32 particles with the Coulomb repulsion 1/r in a periodic 2D cell

32 identical classical particles lie in a periodic cell of area 32, which is a √3 : 2 rectangle. They and their images interact by v(r) = 1/r, in a uniform neutralizing background. Enclose e₀, the least value of the energy per particle e.

Bounds, including those on the frustration, are rounded outwards (lower ones down, upper ones up) after allowing for numerical error, which can move even a round value. Gaps come from the printed bounds.

The edges are 5.264, 6.079, and the wave exp(2πik·x) with indices (n₁ n₂) has k² = q/110.851, where q = 4n₁² + 3n₂². Take Ewald's split v = s + w with s = erfc(√π r)/r, and let a hat denote the Fourier transform. Then e = b + ½ Σ s(r) + ½ Σ m ŵ(k). The first sum is over a particle's partners and images, averaged over particles, and the second over k ≠ 0, with m = |Σ exp(2πik·x)|²/1024. The constant is b = [−ŝ(0) − w(0)]/2 = −2. Both sums are nonnegative, so e₀ ≥ −2.0001.

A Bravais lattice fits if its reciprocal basis has integer indices with determinant ±32. The best found are:
basis | q | first three r (partners) | ½ Σ s | ½ Σ m ŵ | e, at most
(4 −4) (5 3) | 112, 127 | 1.005 (2), 1.07 (2), 1.167 (2) | 0.0215 | 0.0215 | −1.9570
(4 −4) (2 6) | 112, 124 | 1.005 (2), 1.058 (2), 1.186 (2) | 0.0218 | 0.0218 | −1.9564
(1 6) (5 −2) | 112, 112 | 1.005 (4), 1.316 (2), 1.52 (2) | 0.02421 | 0.02421 | −1.9515
(3 −5) (4 4) | 111, 112 | 1.001 (2), 1.005 (2), 1.34 (2) | 0.02452 | 0.02452 | −1.9509
None of 304 numerical descents beats the first.

Following Delsarte and Yudin, move a function g(x) = Σ g_k cos(2πk·x)/32 from the first sum to the second. Both stay nonnegative if g lies below s summed over images and g_k ≥ −ŵ(k), and the bound rises by [g₀ − g(0)]/2. Linear programs find g, and Taylor bounds on boxes prove the inequality. Gaps are relative to the 0.0430 between b and the upper bound. Unused waves have g_k = 0, so their ½ Σ m ŵ is dropped, which is listed for the best trial on the same scale. The relaxed (dual) optimum can give an unused wave an impossible m ≤ −0.002, and the first with k² < 5.5 is named.
q up to | waves | lower bound | gap | dropped | violated | seconds
36 | 32 | −1.9963 | 91% | 50% | m(3 1) = −0.32 | 0.2
67 | 64 | −1.9851 | 65% | 50% | m(0 5) = −0.70 | 0.3
124 | 114 | −1.9770 | 47% | 23% | m(6 2) = −0.053 | 0.7
247 | 224 | −1.9600 | 7.0% | under 0.1% | m(6 6) = −0.23 | 1.1
372 | 340 | −1.9593 | 5.3% | under 0.1% | m(6 9) = −0.023 | 1.2
556 | 500 | −1.9592 | 5.1% | under 0.1% | m(7 11) = −0.0039 | 2.0
So −1.9592 ≤ e₀ ≤ −1.9570.

Some waves of the best certificate, with m averaged over those related by symmetry (uncertified; 0 means zero within the solvers' tolerance):
indices | number | q | k | ŵ | ŵ + g_k | m, relaxed | m, trial
(0 1) | 2 | 3 | 0.165 | 4.13 | 4.16 | 0 | 0
(1 0) | 2 | 4 | 0.190 | 3.34 | 3.36 | 0 | 0
(1 1) | 4 | 7 | 0.251 | 2.10 | 2.12 | 0 | 0
(2 5) | 4 | 91 | 0.906 | 0.0255 | 0.00701 | 0 | 0
(5 0) | 2 | 100 | 0.950 | 0.0182 | 0.0010 | 0 | 0
(5 1) | 4 | 103 | 0.964 | 0.0163 | 0.00049 | 0 | 0
(0 6) | 2 | 108 | 0.987 | 0.0135 | 0 | 0.080 | 0
(3 5) | 4 | 111 | 1.001 | 0.0121 | 0 | 0.056 | 0
(1 6) | 4 | 112 | 1.005 | 0.0117 | 0 | 0.041 | 0
(4 4) | 4 | 112 | 1.005 | 0.0117 | 0 | 0.046 | 0.50
(5 2) | 4 | 112 | 1.005 | 0.0117 | 0 | 0.11 | 0
(2 6) | 4 | 124 | 1.058 | 0.00759 | 0 | 0.28 | 0
(5 3) | 4 | 127 | 1.070 | 0.00682 | 0 | 0.32 | 0.50
(4 5) | 4 | 139 | 1.120 | 0.00447 | 0 | 0.25 | 0
(3 6) | 4 | 144 | 1.140 | 0.00375 | 0.00014 | 0 | 0
(6 0) | 2 | 144 | 1.140 | 0.00375 | 0 | 0.19 | 0
(0 7) | 2 | 147 | 1.152 | 0.00338 | 0 | 0.16 | 0
(6 1) | 4 | 147 | 1.152 | 0.00338 | 0 | 0.11 | 0
(5 4) | 4 | 148 | 1.155 | 0.00327 | 0 | 0.029 | 0
(1 7) | 4 | 151 | 1.167 | 0.00295 | 0 | 0.078 | 0.50
(9 1) | 4 | 327 | 1.718 | 9.71×10⁻⁶ | 0.00047 | 0 | 0.50
Over all waves, and from unrounded values, the trial's ½ Σ (ŵ + g_k) m is 25% of the gap, with 22% from (9 1), and its pairs' s − g is the rest.

The infinite triangular crystal has e = −1.96052. This cell provably frustrates it, by between 0.0013 and 0.0036 per particle.